Ground-state bootstrap of a loop of four Josephson junctions

Superconducting islands 1, 2 and 3 and the ground, 0, are joined by the junctions 1–0 (two pairs at a time), 1–2, 2–3 (flux phase π) and 3–0. A junction of the default area, 1, has capacitance C and Josephson energy 15, in units of e²/2C. H = 4nᵀc⁻¹n + V, where c is the capacitance matrix in units of C, nⱼ = −i ∂/∂φⱼ counts Cooper pairs, with no cut-off, and
  V = −15 cos φ₃ − 15 cos 2φ₁ − 15 cos(φ₁ − φ₂) + 15 cos(φ₂ − φ₃).
Bound the ground energy E₀ on both sides.

Bounds, including derived ones, are rounded outwards (lower ones down, upper ones up). Gaps and growth factors come from the printed numbers.

Here c = [2, −1, 0; −1, 2, −1; 0, −1, 2], so the charging energy is 3n₁² + 4n₁n₂ + 2n₁n₃ + 4n₂² + 4n₂n₃ + 3n₃². The ground state is invariant under (φ₁, φ₂, φ₃) → (−φ₁, −φ₂, −φ₃). For an angle θ, write i[H, θ] = 2κm with [θ, m] = i, and V′ = i[m, V]. The stationarity of m sin tθ is the recursion 2κt⟨m cos tθ m⟩ = ⟨V′ sin tθ⟩ − ½κt³⟨cos tθ⟩. For instance, at t = 1:
  θ = 2φ₁: κ = 12, m = (3n₁ + 2n₂ + n₃)/6, V′ = 2.5 sin φ₃ + 15 sin 2φ₁ + 2.5 sin(φ₁ − φ₂) − 2.5 sin(φ₂ − φ₃)
    ⟨m cos θ m⟩ = (30 − 24⟨cos 2φ₁⟩ + 5⟨cos(φ₁ + φ₂)⟩ − 5⟨cos(2φ₁ + φ₃)⟩ + 5⟨cos(2φ₁ − φ₃)⟩ − 30⟨cos 4φ₁⟩ − 5⟨cos(3φ₁ − φ₂)⟩ + 5⟨cos(2φ₁ + φ₂ − φ₃)⟩ − 5⟨cos(2φ₁ − φ₂ + φ₃)⟩)/96
  θ = φ₁ − φ₂: κ = 3, m = (n₁ − 2n₂ − n₃)/3, V′ = −5 sin φ₃ + 10 sin 2φ₁ + 15 sin(φ₁ − φ₂) + 5 sin(φ₂ − φ₃)
    ⟨m cos θ m⟩ = (15 + 10⟨cos(φ₁ + φ₂)⟩ − 5⟨cos(φ₁ − φ₃)⟩ − 3⟨cos(φ₁ − φ₂)⟩ + 5⟨cos(φ₁ − φ₂ + φ₃)⟩ − 5⟨cos(φ₁ − φ₂ − φ₃)⟩ − 10⟨cos(3φ₁ − φ₂)⟩ − 15⟨cos(2φ₁ − 2φ₂)⟩ + 5⟨cos(φ₁ − 2φ₂ + φ₃)⟩)/12

For a real periodic F, H is the local energy ε = (H exp F)/exp F plus a positive form in the operators ∂ⱼ − ∂ⱼF. Take
  F = 1.3 cos φ₃ + 0.6 cos 2φ₁ + 1.3 cos(φ₁ − φ₂) − 1.3 cos(φ₂ − φ₃)
  ∂₁F = −1.2 sin 2φ₁ − 1.3 sin(φ₁ − φ₂)
  ∂₂F = 1.3 sin(φ₁ − φ₂) + 1.3 sin(φ₂ − φ₃)
  ∂₃F = −1.3 sin φ₃ − 1.3 sin(φ₂ − φ₃)
  ε = −9.765 + 1.69 cos φ₂ − 11.1 cos φ₃ − 7.8 cos 2φ₁ − 1.56 cos(φ₁ + φ₂) + 1.69 cos(φ₁ − φ₃) − 11.1 cos(φ₁ − φ₂) + 11.1 cos(φ₂ − φ₃) + 2.535 cos 2φ₃ + 1.56 cos(2φ₁ + φ₃) − 1.56 cos(2φ₁ − φ₃) − 1.69 cos(φ₁ − φ₂ + φ₃) + 1.69 cos(φ₁ − φ₂ − φ₃) − 1.69 cos(φ₂ − 2φ₃) + 2.16 cos 4φ₁ + 1.56 cos(3φ₁ − φ₂) − 1.56 cos(2φ₁ + φ₂ − φ₃) + 1.56 cos(2φ₁ − φ₂ + φ₃) + 2.535 cos(2φ₁ − 2φ₂) − 1.69 cos(φ₁ − 2φ₂ + φ₃) + 2.535 cos(2φ₂ − 2φ₃)
A sum of squares proves ε ≥ −42.3, so E₀ ≥ −42.3.

At level L, an operator O combines products of up to L of V's exponentials, and of up to L − 1 with one nⱼ. Every state has ⟨O†O⟩ ≥ 0, and the ground state is stationary and has ⟨O†[H, O]⟩ ≥ 0 too. The least and greatest ⟨H⟩ that they allow bound E₀, by exactly checked semidefinite duals. The gap is from the lower bound to the best trial energy, relative to the zero-point energy, E₀ − min V ≈ 19.7.

L | operators | lower, from ⟨O†O⟩ alone | lower | upper | gap | seconds
1 | 12 | −42.3 | −41.9 | none | 0.080 | 0.1
2 | 68 | −40.358 | −40.336 | −18.6 | 8.1×10⁻⁴ | 13

Trial states give E₀ ≤ −36.4 (a product state) and E₀ ≤ −40.320 (all |nⱼ| ≤ 13). With constraints left out at level 2:

restriction | lower | distance from the best trial energy grows by
no product of two exponentials | −40.46 | ×8.8
no new operator uses 2φ₁ | −40.58 | ×16
no new operator uses φ₃ | −40.43 | ×6.9

The constraints bound other means too. The last two columns are uncertified.

mean of | certified at level 2, with ⟨H⟩ ≤ the trial energy | an optimum of ⟨O†O⟩ ≥ 0 at level 1 | product state
cos 2φ₁ | [0.6950, 0.6998] | 0.71 | 0.72
cos(φ₁ − φ₂) | [0.8669, 0.8689] | 0.87 | 0.79
cos(φ₂ − φ₃) | [−0.8689, −0.8669] | −0.87 | −0.76
cos φ₃ | [0.8669, 0.8689] | 0.87 | 0.88

O = 0.5 sin φ₃ − sin(φ₁ − φ₂) − 0.5 sin(φ₂ − φ₃) has zero mean, ⟨O[H, O]⟩ ≤ 4.675 and ⟨O²⟩ ≥ 0.445, so E₁ − E₀ ≤ 10.506 (diagonalization gives 10.187). The harmonic approximation min V + ½Σω, with min V ≈ −60 and ω ≈ 10.95, 10.95, 19.75, gives −39.175, which is provably too high.